Particular solutions in a convex pentagon

The vertices are A(0, 0), B(1, 0), C(3, 1), D(4, 2) and E(1, 3), anticlockwise. Enclose the lowest eigenvalues of the continuum −∇² with hard walls.

Bounds are rounded outwards (lower ones down, upper ones up), and the relative error ε is rounded up.

In polar coordinates about a corner, with θ = 0 on the next side and continuous across the polygon, write [ν] = J_ν(1.86r) sin νθ. If ν is a multiple of 180°/angle, this vanishes on both adjacent sides. The sum u of the terms below solves −∇²u = 1.86²u exactly, and is fitted to be small on the walls. Every fit starts from an accurate finite-element estimate of the level.

corner | angle | terms | r, θ at (1.8, 1.6) | value there
A | 71.57° | −0.1[2.515] + 0.16[5.030] | 2.408, 41.6° | −0.051
B | 153.43° | 0.32[1.173] + 0.06[2.346] + 0.03[3.519] − 0.11[4.693] | 1.789, 36.9° | 0.096
C | 161.57° | 1.04[1.114] − 0.87[2.228] − 0.03[3.342] + 0.85[4.456] + 1.36[5.571] | 1.342, 108.4° | 0.782
D | 63.43° | −0.12[2.838] + 0.05[5.675] | 2.236, 28.7° | −0.051
E | 90° | 0.49[2] + 0.11[4] | 1.612, 48.2° | 0.234

side | u at its midpoint, corner by corner | proved bound on its size along the side
AB | −0.0042 + 0.0057 + 0.0006 = 0.0021 | 0.0094
BC | −0.0095 − 0.0233 + 0.0352 = 0.0024 | 0.0062
CD | 0.0736 − 0.0197 − 0.0531 = 0.0008 | 0.0065
DE | −0.0233 − 0.0711 + 0.0862 = −0.0082 | 0.0084
EA | 0.1205 − 0.1463 + 0.0215 = −0.0043 | 0.011

On the disc of radius 1.05 about (1.8, 1.6), the angular mean of u is 1.010 J₀(1.86r), whose square integrates to 1.010²π×1.05²(J₀² + J₁²), with J₀ = 0.251 and J₁ = 0.579 at the rim. So ‖u‖ ≥ 1.18. Then ε = (wall maximum)√area/‖u‖ ≤ 0.011√6.5/1.18 ≤ 0.024, and Moler–Payne puts a level between 1.86²/(1 ± ε), in [3.37, 3.55]. It is λ₁, since finite elements prove λ₂ ≥ 7.01. Longer sums, with the wavenumber refitted, give:

terms | relative error ε | lower | upper | time
16 | 0.015 | 3.40 | 3.51 | 0.1 s
24 | 0.00092 | 3.4520 | 3.4585 | 0.2 s
32 | 2.7×10⁻⁵ | 3.45517 | 3.45536 | 0.2 s
40 | 4.0×10⁻⁶ | 3.455252 | 3.455280 | 0.3 s
48 | 8.1×10⁻⁷ | 3.4552632 | 3.4552689 | 0.3 s

With one corner left out and all 32 terms placed at the others, ε is 0.018 without C (ν = 1.114), 0.011 without B (ν = 1.173), 0.00031 without E (ν = 2), 0.00027 without A (ν = 2.515) and 7.7×10⁻⁵ without D (ν = 2.838).

Higher levels are enclosed in the same way, and numbered by finite-element bounds on their neighbours.

level | the one before ≤ | the next ≥ | ε, 48 terms | enclosure
2 | 3.46 | 9.05 | 2.3×10⁻⁶ | 7.069804 to 7.069838
3 | 7.07 | 11.9 | 1.4×10⁻⁶ | 9.137063 to 9.137090
4 | 9.14 | 14.5 | 2.5×10⁻⁶ | 12.177105 to 12.177166